Sturmian bounds for H₈⁷⁺ as a piece of the triangular lattice

Nuclei 1–8, each of charge 1, are fixed in the xy plane at (0,0), (0,2), (1,1), (2,0), (2,2), (3,1), (4,0) and (4,2), with x in units of 1 and y in units of √3. An electron in ℝ³, at distances r₁, …, r₈ from them, has H = −½Δ − 1/r₁ − … − 1/r₈ in atomic units. We enclose its ground energy E.

Bounds are rounded outwards (lower ones down, upper ones up), and the ratios Mv/v up for E's lower bound and down for its upper one. Gaps and percentages of −E come from the printed bounds.

The point group D₂h makes the sites within {1,2,7,8}, {3,6} and {4,5} equivalent. The table gives the distances Rᵢⱼ, the potential of the other charges Zⱼ, and ⟨H⟩ (rounded up) in each nucleus's own 1s orbital. Distances, overlaps and matrices are shown rounded, but used unrounded.
site | to 1 | to 2 | to 3 | to 4 | to 5 | to 6 | to 7 | to 8 | Σ Zⱼ/Rᵢⱼ | 1s energy
1 | 0 | 3.46 | 2 | 2 | 4 | 3.46 | 4 | 5.29 | 2.27 | −2.70
3 | 2 | 2 | 0 | 2 | 2 | 2 | 3.46 | 3.46 | 3.08 | −3.43
4 | 2 | 4 | 2 | 0 | 3.46 | 2 | 2 | 4 | 2.79 | −3.17
Site 3 gives E ≤ −3.43, and merging all 8 units of charge gives E ≥ −32.

In the inner product of −½Δ + k²/2, k/rᵢ = Σₙ Pᵢₙ/n, where Pᵢₙ projects on the n² Sturmians of shell n about site i (hydrogen orbitals, all with exponent k). So H ≥ −k²/2 exactly when K = Σ ZᵢPᵢₙ/n is at most k (Birman–Schwinger). Past shell N, replacing 1/n by 1/(N+1) raises K and gives a lower bound on E, while replacing it by 0 gives an upper bound. As Σₙ Pᵢₙ = 1, either leaves a finite matrix.

For N = 1, K ≤ 4 + ½Σ ZᵢPᵢ₁, and that sum's nonzero eigenvalues are those of Mᵢⱼ = S(Rᵢⱼ)Zⱼ, with the overlap S(R) = (1+kR)e^(−kR). For a positive v, the top one lies between the least and greatest (Mv)ᵢ/vᵢ (Collatz–Wielandt). At k = 4.6, S(2) = 0.0010 and the rest are under 0.0005. With v = 1 the greatest ratio is 1.006. So K ≤ 4 + 1.006/2 ≤ 4.6, and E ≥ −10.58.
For the upper bound, K ≥ Σ ZᵢPᵢ₁. At k = 1.6, S(2) = 0.171, S(3.46) = 0.026, S(4) = 0.012 and S(5.29) = 0.0020. Here are M, with its columns summed over equivalent sites, and a v:
M | 1,2,7,8 | 3,6 | 4,5 | v | Mv/v
1 | 1.040 | 0.197 | 0.183 | 2 | 1.610
3 | 0.394 | 1.171 | 0.342 | 3 | 1.776
4 | 0.367 | 0.342 | 1.026 | 3 | 1.612
So K reaches 1.610 ≥ 1.6, and E ≤ −1.28.

More shells, with k tuned, give these bounds in interval arithmetic. Only functions invariant under D₂h are needed, as the ground state is positive.
N | functions | tail 8/(N+1) | lower | upper | gap/(−E) | time
1 | 3 | 4 | −10.2 | −1.3 | 237% | 20 ms
2 | 10 | 8/3 | −5.66 | −2.03 | 97% | 20 ms
3 | 24 | 2 | −4.27 | −2.69 | 42% | 10 ms
4 | 46 | 8/5 | −3.92 | −3.21 | 19% | 20 ms
6 | 124 | 8/7 | −3.79 | −3.67 | 3.2% | 30 ms
8 | 260 | 8/9 | −3.771 | −3.742 | 0.77% | 60 ms
12 | 770 | 8/13 | −3.7636 | −3.7557 | 0.21% | 0.6 s
16 | 1704 | 8/17 | −3.7621 | −3.7588 | 0.088% | 3.7 s
From N = 8 to 16 the gap falls like N^−3.1. The upper bound passes site 3's −3.43 by N = 6. An uncertified Ritz calculation in 380 Gaussians gives −3.7608.

A cut only misprices the weight beyond it. Here, uncertified, are the N = 16 trial state's weights ⟨Pᵢₙ⟩ in percent, the Gaussians' ⟨1/rᵢ⟩ = −∂E/∂Zᵢ, and the same derivative of the N = 2 lower bound.
site | n=1 | 2 | 3 | 4 | 5 | 6 | n>6 | ⟨1/rᵢ⟩ | at N=2
1 | 1.1 | 4.8 | 15.1 | 26.9 | 25.9 | 15.0 | 11.2 | 0.393 | 1.17
3 | 23.3 | 29.7 | 26.4 | 15.0 | 3.7 | 0.6 | 1.3 | 0.836 | 1.60
4 | 8.4 | 17.9 | 28.2 | 26.7 | 12.5 | 3.4 | 2.9 | 0.596 | 1.40
So ⟨−½Δ⟩ ≈ −3.761 + 4×0.393 + 2×0.836 + 2×0.596 ≈ 0.68. Cutting only some sites from 12 shells to 2 drops the lower bound from −3.764 to −4.674 for {1,2,7,8} (24% of −E), −3.955 for {4,5} (5.1%) and −3.850 for {3,6} (2.3%).

Changing the charge of {1,2,7,8}, at N = 12:
charge | E
0.25 | [−2.5974, −2.5930]
0.5 | [−2.9839, −2.9783]
0.75 | [−3.3723, −3.3657]
1 | [−3.7636, −3.7557]
1.25 | [−4.1591, −4.1493]
1.5 | [−4.563, −4.548]
E is concave in it, with slope −4⟨1/r₁⟩. So the chords from 1 to 0.25 and 1.25 prove 0.38 ≤ ⟨1/r₁⟩ ≤ 0.404.